Saturation field of competing exchange on the stacked J₁–J₂ square lattice, J = (1, 1, −2)

Spins 1/2 sit on the infinite stacked J₁–J₂ square lattice (identical layers directly above each other). Its 3D cell has one site (A), and A(1,0,0) is A shifted by (1,0,0) cells. Each cell's five bonds form three symmetry classes:
class 1, J₁ = 1: A–A(1,0,0), A–A(0,1,0) (in a layer, making sheets)
class 2, J₂ = 1: A–A(1,1,0), A–A(1,−1,0) (in a layer, making sheets)
class 3, J₃ = −2: A–A(0,0,1) (between layers, making chains)
H = Σ J Sᵢ·Sⱼ − h Σ Sᶻᵢ counts each bond once, with ħ = 1. Bound h*, the least h at which the fully polarized state is a ground state.

Bounds are rounded outwards (lower ones down, upper ones up), and a tiny safety margin can shift even round values. Gaps come from the printed bounds.

Let p₁, p₂, p₃ average the singlet projector Π = 1/4 − S·S by class, and n average ν = 1/2 − Sᶻ. A cell's energy exceeds the polarized state's by −2p₁ − 2p₂ + 2p₃ + hn. Since 0 ≤ Πᵢⱼ ≤ νᵢ + νⱼ, and the antiferromagnetic couplings sum to 8 at A, h* ≤ 8.

Give a magnon, or one flipped spin, the amplitudes u = 1 on A, changing sign with each step along the second axis. A bond's Π is then (Δu)²/2, and by class Σ(Δu)² is 4, 2 × 2² = 8 and 0. So h* ≥ (4 + 8)/(2 × 1) = 6.

A search for compact bound states of two, three or four magnons found none that beats one magnon.

Spread the coefficients of −2p₁ − 2p₂ + 2p₃ + hn over a cluster to make an operator W, perhaps with added terms whose weights cancel over equivalent places. If W ≥ 0, then summing its symmetry copies shows that no state lies below the polarized one, so h* ≤ h. Here is one of 12 clusters tried with tuned weights, the best trade-off of bound and simplicity in its size range:
I, a square with two of its 28 neighbours: A, A(0,0,1), A(1,1,1), A(1,1,0), A(0,1,0), A(1,0,0)
The table has the best h at which a search by Newton's method certified each, to 0.001, with the number of free weights in brackets.
cluster | sites | equal weights | tuned weights | added pair terms | added three-site terms | gap relative to 6.000 | seconds
I | 6 | 7.001 | 6.001 (4) | 6.001 (8) | 6.001 (18) | 0.017% | 2

At h = 6.01, number the sites of I from 1 to 6 and share out these weights evenly:
Π, class 1, total −2: −2 over 1–5, 1–6, 4–5, 4–6
Π, class 2, total −2: −0.533 over 1–4; −0.932 over 2–3; −0.535 over 5–6
Π, class 3, total 2: 2 over 1–2, 3–4
ν, total 6.01: 2.07 over 1, 4; 1.867 over 2, 3; 2.073 over 5, 6
With 1 to 6 flipped spins, W's lowest levels are 0.0015, 0.19, 0.73, 2.2, 3.9, 6.0. Interval Cholesky factorization proves W ≥ 0.0014 outside the polarized state, where it vanishes, so h* ≤ 6.01. The table's 6.001 comes from a separate certificate at that h, with the weights tuned to seven decimals.

The best upper bound is the table's entry for I with tuned weights, whose certificate isn't printed. So 6.000 ≤ h* ≤ 6.001. The two sides are only 0.001 apart.